The mixture A₁₀B in a one-dimensional trap, with Gaussian forces

Ten bosons A of mass 1 and one particle B of mass 1 move in ℝ, each with p²/2m + ½mx² (ħ = ω = 1). A pair at distance r has V = −0.4 exp(−r²) for AA and V = −0.8 exp(−r²) for AB. E is the ground-state energy.

Bounds, including those on the pairs' levels, are rounded outwards (lower ones down, upper ones up). The gap and percentages come from the printed numbers.

The total mass is 10 + 1 = 11. Post's identity makes H − 1/2 a sum of pair terms ½wp² + ½kr² + V, with k = mm′/11 and w = (m + m′)²/(11mm′). Bazley's projection certifies their levels.
pair | number | k | w | √(wk) | first order | level ≥
AA | 45 | 1/11 | 4/11 | 0.1818 | 0.0909 − 0.2309 | −0.1710
AB | 10 | 1/11 | 4/11 | 0.1818 | 0.0909 − 0.4619 | −0.4705
So E ≥ 0.5 − 45 × 0.1710 − 10 × 0.4705 = −11.9000.

The internal kinetic energy of A₁₀ can be reshared, since any normalized mix of pᵢ − P/N, pⱼ − P′/N′ and two species' relative momentum is conjugate to r, with P and P′ their total momenta. A share s from N bosons of total mass M gives like pairs w = 4s/M, and n unlike pairs √w = Σ√(s(N − 1)²/Mn) + √((M + M′)²/11MM′n). A gives 0.84 (was 10/11) to AA and 0.16 (was 1/11) to AB (0.25 s to optimize).
pair | w, rounded down | √(wk) | first order | level ≥
AA | 0.84 × 2/5 ≥ 0.33600 | 0.1748 | 0.0874 − 0.2340 | −0.1782
AB | [√(0.16 × 81/100) + √(11/100)]² ≥ 0.47839 | 0.2085 | 0.1043 − 0.4408 | −0.4318
Now E ≥ 0.5 − 45 × 0.1782 − 10 × 0.4318 = −11.8370.

From above take exp(−½Σar²), with a = 0.19 for AA and 0.26 for AB. A pair has ⟨r²⟩ = (1/2)R and ⟨exp(−r²)⟩ = (1 + R)^(−1/2), where R is its resistance in a network of conductances a. Modes within A have stiffness 10 × 0.19 + 1 × 0.26 = 2.16. Energies are rounded up.
pair | R | (1/4)a(1/m + 1/m′) | (1/4)kR | ⟨V⟩ | all such pairs
AA | 2/2.16 ≈ 0.9259 | 0.09500 | 0.02105 | −0.28823 | −7.74810
AB | (9/10)/2.16 + 1/2.600 ≈ 0.80128 | 0.13000 | 0.01822 | −0.59607 | −4.47850
With the centre of mass, E ≤ −11.7266.

So −11.8370 ≤ E ≤ −11.7266. The gap 0.1104 is 0.58% of the trial state's Σ|⟨V⟩| = 18.9, and resharing closed 36% of Post's. Gaussians of the unrounded widths overshoot the reshared levels by totals of 0.0783 for AA and 0.0321 for AB, leaving under 0.0001 for the trial state's extra kinetic energy and rounding.

Changing only AB gives:
V for AB | A's share to AB | Post | reshared | upper
0.8 exp(−r²) | 0.06 | −3.592 | −3.575 | −2.274
−0.4 exp(−r²) | 0.09 | −8.905 | −8.905 | −8.807
−1.6 exp(−r²) | 0.28 | −18.386 | −17.969 | −17.852